Free energy of the Ising antiferromagnet in a field on a two-dimensional net with coordination 5 and 6

The infinite net has sites A, B, C and D in each cell (x,y). The bonds are A–A(0,1), A–B, A–D(−1,−1), A–D(−1,1), B–B(0,1), B–C, B–C(0,−1), B–C(0,1), C–D, C–D(0,−1), C–D(0,1) and their translates, where a bare letter means cell 0. Each site has a spin + or −, and δᵢⱼ is 1 for equal spins and 0 otherwise, while uᵢ is 1 for + and 0 for −. The Boltzmann weight has a factor (4/5)^δᵢⱼ for each bond and (5/2)^uᵢ for each site. Up to a shift of the energy's zero, that is H = −ΣJσᵢσⱼ − hΣσᵢ with βJ = −0.112 and βh = 0.458. Z sums these weights on a box of N sites with free boundaries. Bound p = lim (ln Z)/N, which is −βf per site.

Bounds are rounded outwards (lower ones down, upper ones up). Gaps and percentages come from the printed numbers.

Give the states +, − independent probabilities (7/11, 4/11) on A and D; (5/8, 3/8) on B and C. By Gibbs–Bogoliubov, p is at least any state's entropy plus its mean log weight, here 0.6585 + 1.4682 ln(4/5) + (111/176) ln(5/2), so p ≥ 0.9087.

Order the sites by y, then x, then letter, and write the weight as a product of one factor W per site, which depends on that site and on a few earlier ones, its shield. Summing over the last site turns its W into a number R(shield), and so on backwards, so each site multiplies Z by between min R and max R. Moving a positive factor from some sites in one W to their translates in another leaves p unchanged, and can make R more even. Each site is numbered 0, and its shield 1, 2, … is the first k of its list, but always includes those before the semicolon, with which it interacts.
A: A(0,−1), D(−1,−1); B(0,−1), D(−1,0), C(0,−1), C(−1,0), B(−1,0), D(0,−1), A(1,−1), A(−1,0)
B: A, C(0,−1), B(0,−1); D(0,−1), A(1,−1), D(−1,0), C(−1,0), B(1,−1), C(1,−1), B(−1,0)
C: B, D(0,−1), B(0,−1); A(1,−1), C(0,−1), A, D(−1,0), B(1,−1), C(1,−1), C(−1,0)
D: C, A(1,−1), C(0,−1); B, D(0,−1), B(1,−1), C(1,−1), A, D(1,−1), D(−1,0)

With nothing moved, only the sites that interact with site 0 matter.
A: W = (4/5)^(δ₀₁ + δ₀₂) · (5/2)^u₀, so R(++) = 8/5 + 1 = 13/5, R(+−) = R(−+) = 2 + 4/5 = 14/5, R(−−) = 5/2 + 16/25 = 157/50.
B: W = (4/5)^(δ₀₁ + δ₀₂ + δ₀₃) · (5/2)^u₀, so R(+++) = 32/25 + 1 = 57/25, R(++−) = R(+−+) = R(−++) = 8/5 + 4/5 = 12/5, R(+−−) = R(−+−) = R(−−+) = 2 + 16/25 = 66/25, R(−−−) = 5/2 + 64/125 = 753/250.
C: W = (4/5)^(δ₀₁ + δ₀₂ + δ₀₃) · (5/2)^u₀, so R(+++) = 32/25 + 1 = 57/25, R(++−) = R(+−+) = R(−++) = 8/5 + 4/5 = 12/5, R(+−−) = R(−+−) = R(−−+) = 2 + 16/25 = 66/25, R(−−−) = 5/2 + 64/125 = 753/250.
D: W = (4/5)^(δ₀₁ + δ₀₂ + δ₀₃) · (5/2)^u₀, so R(+++) = 32/25 + 1 = 57/25, R(++−) = R(+−+) = R(−++) = 8/5 + 4/5 = 12/5, R(+−−) = R(−+−) = R(−−+) = 2 + 16/25 = 66/25, R(−−−) = 5/2 + 64/125 = 753/250.
Hence 13/5 × 57/25 × 57/25 × 57/25 ≤ e^(4p) ≤ 157/50 × 753/250 × 753/250 × 753/250, and 0.857 ≤ p ≤ 1.114.

At k = 2, move factors from 1 of A to 0 of A; 2 of A to 0 of D; 3 of B to 0 of B; 1 of C to 0 of B; 3 of C to 0 of B; 2 of D to 0 of A; 1 of D to 0 of C and 3 of D to 0 of C.
A: W = (4/5)^(δ₀₁ + δ₀₂) · (5/2)^u₀ · (11/12)^(2u₀ − u₁ − u₂), so R(++) = 1.600 + 1.190 = 2.790, R(+−) = R(−+) = 1.833 + 0.873 = 2.706, R(−−) = 2.101 + 0.640 = 2.741.
B: W = (4/5)^(δ₀₁ + δ₀₂ + δ₀₃) · (5/2)^u₀ · (9/10)^(3u₀ − u₃), so R(+++) = 1.037 + 1.111 = 2.148, R(++−) = 1.166 + 0.800 = 1.966, R(+−+) = R(−++) = 1.296 + 0.889 = 2.185, R(+−−) = R(−+−) = 1.458 + 0.640 = 2.098, R(−−+) = 1.620 + 0.711 = 2.331, R(−−−) = 1.823 + 0.512 = 2.335.
C: W = (4/5)^(δ₀₁ + δ₀₂ + δ₀₃) · (5/2)^u₀ · (10/9)^(u₁ + u₃) · (11/12)^(2u₀), so R(+++) = 1.3278 + 1.2346 ≈ 2.562, R(++−) = R(−++) = 1.494 + 0.889 = 2.383, R(+−+) = 1.65981 + 0.98765 ≈ 2.647, R(+−−) = R(−−+) = 1.867 + 0.711 = 2.578, R(−+−) = 1.681 + 0.640 = 2.321, R(−−−) = 2.101 + 0.512 = 2.613.
D: W = (4/5)^(δ₀₁ + δ₀₂ + δ₀₃) · (5/2)^u₀ · (11/12)^(u₀ − u₁ − u₂ − u₃), so R(+++) = 1.5233 + 1.2983 ≈ 2.822, R(++−) = R(+−+) = R(−++) = 1.7455 + 0.9521 ≈ 2.698, R(+−−) = R(−+−) = R(−−+) = 2.000 + 0.698 = 2.698, R(−−−) = 2.292 + 0.512 = 2.804.
Hence, rounding outwards, 2.706 × 1.966 × 2.320 × 2.697 ≤ e^(4p) ≤ 2.791 × 2.335 × 2.648 × 2.822, and 0.876 ≤ p ≤ 0.972.

Next, arbitrary moved factors are optimized for each side separately, the lower one by a local search. The upper bound is then the Markov entropy decomposition, which replaces the entropy per site by that of a site given its shield. Gaps are relative to Δ = p − 0.8445, the gain over uniformly random states, which is 0.0787 at the midpoint of the best bounds.
k | shield states | p ≥ | p ≤ | gap/Δ | time
2 | 28 | 0.912 | 0.938 | 33% | 0.1 s
3 | 32 | 0.913 | 0.938 | 32% | 0.1 s
4 | 64 | 0.917 | 0.929 | 15% | 0.2 s
5 | 128 | 0.9208 | 0.9260 | 6.6% | 0.2 s
6 | 256 | 0.9226 | 0.9237 | 1.4% | 0.3 s
7 | 512 | 0.92301 | 0.92341 | 0.51% | 0.5 s
8 | 1,024 | 0.92317 | 0.92332 | 0.19% | 2 s
9 | 2,048 | 0.923211 | 0.923263 | 0.066% | 5 s
10 | 4,096 | 0.923224 | 0.923245 | 0.027% | 24 s

The Bethe approximation, 0.92352, lies 0.35% of Δ above the best upper bound. At k = 7, the upper bound is 1.114 with nothing moved, 0.9486 with one-site factors, 0.92372 with pairs, 0.92342 with triples and 0.92341 with four-site factors, as with all factors.

The local distribution that attains the k = 10 upper bound has, uncertified, ⟨δᵢⱼ⟩ = 0.490 and ⟨uᵢ⟩ = 0.635, against 0.534 and 0.631 in the product state. With the weight (5/2)^(uᵢ) changed to w^(uᵢ), w = 250/101 gives p ≤ 0.916938 and w = 101/40 gives p ≤ 0.929566. As p is convex in ln w, with slope ⟨uᵢ⟩, chords to p ≥ 0.923224 prove 0.6317 ≤ ⟨uᵢ⟩ ≤ 0.6374, averaged over sites.